The ground-state spin of Fe₆ as a triangular prism

All 6 sites are Fe³⁺ (s = 5/2). H = Σ J Sᵢ·Sⱼ over 9 bonds (model values, cm⁻¹):
J = 50 on 1–2, 1–3, 2–3, 4–5, 4–6, 5–6
J = 30 on 1–4, 2–5, 3–6
Without diagonalizing, which total spin from 0 to 15 has the least energy E(S)? M is the total Sᶻ.

Bounds are rounded outwards (lower ones down, upper ones up). Differences and the percentage come from the printed bounds.

Lieb–Mattis fails on the loop 1–2–3–1, with its 3 antiferromagnetic bonds. A best collinear state turns 2, 3, 4 down and frustrates 2–3, 5–6, for an energy −2437.5 + 2×625 = −1187.5 and |M| = 0.

S(A) sums the spins on the sites A, and a ⊗ b → c gives the sizes of two spins and of their sum. In a coupled state Sᵢ acts as gᵢS(A) (projection theorem), with g = 1 at first. Joining A to B adds the energy K times the product S(A)·S(B), where K = Σ J gᵢgⱼ over the bonds between them:
  S₁ with S₃, 5/2 ⊗ 5/2 → 3: product (12 − 8.75 − 8.75)/2 = −2.75, K = 50, energy −137.5; g scales by 1/2 and 1/2.
  S(1,3) with S₅, 3 ⊗ 5/2 → 11/2: product (35.75 − 12 − 8.75)/2 = 7.5, K = 0, energy 0; g scales by (12 + 7.5)/35.75 = 6/11 and 5/11.
  S(1,3,5) with S₂, 11/2 ⊗ 5/2 → 3: product (12 − 35.75 − 8.75)/2 = −16.25, K = 2×50×(3/11) + 30×(5/11) = 450/11, energy −14625/22; g scales by (35.75 − 16.25)/12 = 13/8 and −5/8.
  S₄ with S₆, 5/2 ⊗ 5/2 → 3: product (12 − 8.75 − 8.75)/2 = −2.75, K = 50, energy −137.5; g scales by 1/2 and 1/2.
  S(1,2,3,5) with S(4,6), 3 ⊗ 3 → 0: product (0 − 12 − 12)/2 = −12, K = 2×30×(39/88)×(1/2) + 2×50×(1/2)×(65/88) = 1105/22, energy −6630/11.
So min E ≤ −2×137.5 − 14625/22 − 6630/11 = −1542.5, with S = 0. A matrix-product state certifies E(0) ≤ −1812.6. Any sector with a lower bound above that is out.

Split H − 185M into solvable pieces, whose minima add up to a lower bound. M′ is a piece's own M:
  30 S₁·S₄ − 60M′ is least at 5/2 ⊗ 5/2 → 1: 30×(−7.75) − 60×1 = −292.5; likewise S₂·S₅ and S₃·S₆
  25 S(1,2,3)² − 125M′ is least at spin 3/2: 25×3.75 − 125×(3/2) = −93.75; likewise S(4,5,6)²
The pieces' fields total 125 + 60 = 185 on every site. Subtract the squares' s(s+1) terms, 1312.5. The sum is −3×292.5 − 2×93.75 − 1312.5 = −2377.5, so at M = S, E(S) ≥ −2377.5 + 185S. That reaches −1812.6 at S ≈ 3.05, and excludes S ≥ 4.

A moment bound minimizes ⟨H⟩ requiring only ⟨O†O⟩ ≥ 0 for spin polynomials O of a given degree (at degree 3, scalars and vectors on connected sites), and that S² acts as S(S+1) in the moments used. Optimality adds two facts about a sector's lowest state: ⟨[H, Sᵢ·Sⱼ×Sₖ]⟩ = 0, and ⟨[O, [H, O]]⟩ ≥ 0 for O = Σ c Sᵢ·Sⱼ. Certified bounds on E(S) (costs are for S = 0), with a dash where one wasn't run:
S | multiplets | degree 1 (3 moments, <0.1 s) ≥ | degree 2 (20, <0.1 s) ≥ | + optimality (20, <0.1 s) ≥ | + degree 3 (79, 0.4 s) ≥ | trial ≤
0 | 111 | −2100.1 | −1852.0 | −1839.2 | −1812.8 | −1812.6
1 | 315 | −2065.1 | −1816.6 | −1803.1 | −1777.5 | −1773.1
2 | 475 | −1995.1 | −1744.7 | – | – | –
3 | 575 | −1890.1 | −1636.2 | – | – | –
The spins not listed are already excluded.

Degree 1 removes none; degree 2 removes S = 2 and 3; optimality removes S = 1. E(0) is enclosed to 0.2 cm⁻¹ (0.011% of 1812.6). So the ground state has S = 0, as the collinear state suggests. The lowest level of another spin lies between −1777.5 + 1812.6 = 35.1 and −1773.1 + 1812.8 = 39.7 cm⁻¹ higher.

Uncertified, symmetrized ⟨Sᵢ·Sⱼ⟩ at S = 0 in the last relaxation (trial state in brackets), for one bond of each symmetry class: −3.90 (−3.90) on 1–2, −7.15 (−7.16) on 1–4.